Error bounds on the quadrupole moment Θ_xx of trans-stilbene

trans-Stilbene, C₁₄H₁₂, has the SMILES C(=C/c1ccccc1)\c1ccccc1, whose order numbers its heavy atoms. It is held planar, with these (y, z) in Å and their images under (y, z) → (−y, −z): C1 (−0.45, −0.50), C3 (0.19, 1.94), C4 (1.28, 2.83), C5 (1.09, 4.21), C6 (−0.20, 4.74), C7 (−1.30, 3.87), C8 (−1.11, 2.50). Hydrogens lie on the outer bisectors, with C–H = 1.09 Å. Ĥ is the Coulomb Hamiltonian of 6 of its 14 valence π electrons (90 electrons in all are frozen) in 10 orbitals: π₅² π₆² π₇² of Hartree–Fock (RHF) in 6-31G, and the 7 virtual π combinations closest to the STO-3G space. Its rounded integrals define a finite-basis problem, not the continuum one. Energies are in mEh, with totals counted from E(RHF) = −536.949 Eh. The Fock levels are π₅ −338, π₆ −338, π₇ −272 (16% each on C1 and C2), π₈ 151 (16% each on C1 and C2), π₉ 237, π₁₀ 237, π₁₁ 245 (17% each on C3 and C9), π₁₂ 344 (23% each on C1 and C2), π₁₃ 462 (9% each on C3 and C9) and π₁₄ 488 (12% each on C3 and C9). Percentages are uncertified weights of orbitals on atoms and, below, of vectors in excitations i → a of the RHF determinant (only the largest are listed).

ψ is the lowest of 2500 ¹Ag states (in C₂h), and A is the quadrupole moment Θ_xx, ½Σq(3x² − r²) over all charges q, about the centre of nuclear charge (in ea₀²). Operators are projected on these states. Atomic orbitals are the valence STO-3G functions, projected on all valence π orbitals, inactive ones included, and Löwdin-orthogonalized. Enclose ⟨A⟩ in ψ from the means E, a and standard deviations σ, Δ of Ĥ, A in trial states φ: the normalized Møller–Plesset wavefunctions through a given order. A sharp floor under the second level may be used. Bounds are rounded outwards. Widths are taken from the printed bounds; other table entries, intermediate steps and diagnostics use unrounded values.

As an exception, ratios quoted in the text come from the printed numbers. Bounds on sin θ and the margin after ± are rounded up, and the worst-case cos θ down.

The one-electron matrix of A has the rounded eigenvalues 0.7, 5.7, 11.4, …, 30.5, 35.4, 36.5, and the nuclei and frozen electrons add −131.9. Filling the unrounded ones from either end with 3 pairs gives A₋ = −97 ≤ A ≤ A₊ = 73. Shell by shell, RHF gives −131.866 (nuclei and frozen electrons) + 2×21.945 (π₅) + 2×21.918 (π₆) + 2×14.590 (π₇) ≈ −14.96. The determinant's Δ² = 2×8.56² (π₇ → π₁₁) + 2×8.30² (π₅ → π₉) + 2×8.29² (π₆ → π₁₀) + … ≈ 20.6², and its σ² = 193² is 18% π₅ π₆ → π₉ π₁₀, 5.5% π₅ π₇ → π₉ π₁₁ and 5.2% π₆ π₇ → π₁₀ π₁₁. The second ¹Ag level (48% π₅ → π₈), rounded down, is β = 250. A verified Cholesky factorization of Ĥ − β plus a rank-one term proves that only ψ lies below it (this step needs the whole matrix, and is not timed below).

Write ψ = φ cos θ + χ sin θ, with χ ⊥ φ. Any admixture of levels above β adds to the spread of φ's energy, so (Temple, Eckart) tan θ ≤ σ/(β − E), which for order 1 is 63.92/(250 + 38.8): at worst, sin θ = 0.217 and cos θ = 0.9761. If B ⪰ 0 has mean b in φ, Cauchy–Schwarz gives ⟨B⟩ ≥ ⟨ψ|B|φ⟩²/b ≥ (b cos θ − Δ sin θ)²/b for a positive bracket (Weinhold). Here a = −14.9 and Δ = 18.78. For B = A + 97 the bracket is 82.1×0.9761 − 18.78×0.217 = 76.1, so ⟨A⟩ ≥ −97 + 76.1²/82.1 ≈ −27. For B = 73 − A the bracket is 87.9×0.9761 − 18.78×0.217 = 81.7, so ⟨A⟩ ≤ 73 − 81.7²/87.9 ≈ −3. Without Δ, the bound a ± (A₊ − A₋) sin θ = −14.9 ± 36.8 is 3.1 times as wide.

The same steps for each trial state, with the milliseconds taken to find it, give:
φ | dimension | ms | E | σ | a | Δ | sin θ ≤ | lower | upper
RHF | 1 | <0.1 | 0.0 | 193 | −15.0 | 20.6 | 0.611 | −64 | 36
order 1 | 132 | 5 | −38.8 | 63.9 | −14.9 | 18.8 | 0.217 | −27 | −3
order 2 | 1514 | 10 | −43.1 | 27.1 | −14.8 | 18.3 | 0.0922 | −18.9 | −10.7
order 3 | 2500 | 13 | −43.9 | 12.7 | −14.8 | 18.1 | 0.0432 | −16.6 | −13.0
order 4 | 2500 | 16 | −44.0 | 6.13 | −14.8 | 18.1 | 0.0209 | −15.6 | −14.0
order 6 | 2500 | 22 | −44.1 | 1.49 | −14.80 | 18.0 | 0.00507 | −14.99 | −14.61
order 8 | 2500 | 27 | −44.1 | 0.371 | −14.802 | 18.0 | 0.00127 | −14.848 | −14.756

The RHF value, −14.9594, is first excluded by order 8, and that proves that correlation in this space raises ⟨A⟩ by 0.111 to 0.204 ea₀². ⟨A⟩ is negative, as order 1 is the first to prove. The width at order 8 is 58% of 0.159, the distance from RHF's −14.959 to the uncertified true −14.800.

Diagonalization (uncertified) gives E₀ = −44.09 and ⟨A⟩ = −14.8004, and locates the slack. For some of the trial states, the table compares the bound on sin θ that an exact E₀ would allow with the true value, and then shows what the error χ is made of and how much it changes ⟨A⟩:
φ | E − E₀ | Eckart's √((E − E₀)/(β − E₀)) | true sin θ | χ | cosine of χ and (A − a)φ | linear term, sin 2θ ⟨χ, Aφ⟩ | ⟨A⟩ − a
order 1 | 5.3 | 0.14 | 0.088 | 82% doubles | 0.029 | 0.096 | 0.10
order 2 | 0.99 | 0.059 | 0.039 | 74% doubles | 0.018 | 0.026 | 0.028
order 3 | 0.22 | 0.028 | 0.019 | 66% doubles | 0.023 | 0.015 | 0.016
order 4 | 0.049 | 0.013 | 0.0089 | 60% doubles | 0.025 | 0.0080 | 0.0082
order 6 | 0.0028 | 0.0031 | 0.0021 | 51% doubles | 0.041 | 0.0031 | 0.0031

At order 2, the bound on sin θ is 2.4 times the truth: it allows for an error only 294 above E₀, while the root-mean-square excitation is 689. For order 2, (A − a)φ is 94% singles and χ mainly doubles, and taking the two as parallel overstates the linear term 56-fold.

With order 8's sin θ ≤ 0.00127, other observables are bounded too:
observable | range | RHF | a | Δ | lower | upper
C9–C14 π bond order, ½(u†v + v†u) summed over spin, for their atomic p_x orbitals u and v, averaged over its C₂h images | [−0.44, 0.95] | 0.6428 | 0.6381 | 0.203 | 0.6375 | 0.6387
occupation of π₈, the number of electrons in that orbital | [0, 2] | 0 | 0.02045 | 0.173 | 0.02001 | 0.02090